Delsarte–Yudin bounds for 40 axes on ℝP⁵ with the Gaussian core exp(−6r²)

N = 40 undirected axes in ℝ⁶ act as classical particles. Two at an angle θ have the distance r = sin θ. The energy E sums exp(−6r²) over all 780 pairs, and E₀ is its minimum.

Bounds are rounded outwards (lower ones down, upper ones up). Gaps come from the printed bounds, and shares of the gap are rounded so that they add up.

With t = cos²θ, a pair has f(t) = exp(6t − 6). The zonal polynomials of ℝP⁵ are P₁ = (6t − 1)/5, P₂ = (80t² − 48t + 3)/35, P₃ = (112t³ − 120t² + 30t − 1)/21, P₄ = (2304t⁴ − 3584t³ + 1680t² − 240t + 5)/165, … By the addition theorem, each structure factor S_k = 1 + (1/20) Σ_pairs P_k(t) is a sum of squares. For h = Σ c_k P_k,
E = 800 c₀ − 20 h(1) + Σ_pairs (f − h) + 20 Σ_(k≥1) c_k S_k,
so E₀ ≥ 800 c₀ − 20 h(1) if h ≤ f and c₁, c₂, … ≥ 0.

Where should h touch f? The uniform moments are ⟨t^j⟩ = 1/6, 1/16, 1/32, … If S₁ to S_m vanished, a particle's 39 partners would have Σ t^j = 40⟨t^j⟩ − 1 = 17/3, 3/2, 1/4, … up to j = m. Rule m, the Gauss or Radau quadrature for these sums, puts w partners at each root t of a polynomial. As f's derivatives are nonnegative, its Hermite interpolant there is an h ≤ f. Each has c_k ≥ 0, and proves E₀ ≥ 20 Σ w f. The last column is the rule's own 1 + Σ w P_(m+1)(t), which no real configuration can make negative. All entries are calculated from the unrounded t and w.
m | polynomial | t (w) | f(t) | lower bound | S_(m+1)
1 | 117t − 17 | 0.145 (39) | 0.005927 | 4.62 | −1.5
2 | t(34t − 9) | 0 (17.59), 9/34 (21.41) | 0.002479, 0.01213 | 6.067 | 0.78
At m = 3, 190t² − 9t − 6 has a root outside (0, 1). Rule 2 has S₄ = 2.1, S₅ = 0.026, S₆ = 1.4, S₇ = 1.0, S₈ = 0.90, and nothing negative up to k = 14, so by duality those degrees add nothing.

For an explicit h of degree 2, round the nodes to 0, 0.25, 0.25 (doubled where h is tangent). Calculated unrounded and shown to 6 decimals, f's divided differences are
order 0: 0.002479, 0.011109, 0.011109
order 1: 0.034521, 0.066654
order 2: 0.128532
h = 0.002479 + 0.034521t + 0.128532t(t − 0.25)
= 0.002479 + 0.002388t + 0.128532t²
= 0.01091 + 0.066256 P₁ + 0.056233 P₂.
Here f − h = t(t − 0.25)² f⁽³⁾(ξ)/6 ≥ 0, h(1) = 0.133399 and E₀ ≥ 6.06.

The best of 1000 numerical descents has, numerically, 9 kinds of site, with t from 0 to 0.354. Its verified energy gives 6.067 ≤ E₀ ≤ 6.203. Relative to the upper bound, the gap is 26% at degree 1 and 2.2% at 2.

Of the remaining gap of 0.136, Σ (f − h) supplies 62.0% (all shares are uncertified, and from unrounded values). Here the trial's pairs are assigned to the relaxed optimum's nearest shell in t:
r | partners, relaxed | partners, trial | share of gap
0.857 | 21.4 | 20.8 | 45.1%
1.000 | 17.6 | 18.2 | 16.9%
The S_k supply 38.0%. Forbidding P_k at degree 2 adds the last column to the relative gap. A 0 means zero within the solvers' tolerance.
k | c_k | relaxed S_k | trial S_k | share of gap | loss
1 | 0.0687 | 0 | 0.0019 | 1.9% | 67%
2 | 0.0600 | 0 | 0.041 | 36.1% | 23%

No slack term can exceed the gap, so a ground state has every r ≥ 0.5 (by interval bounds on the last f − h; the trial's least is 0.803) and S₁ ≤ 0.136/(20c₁) ≤ 0.099.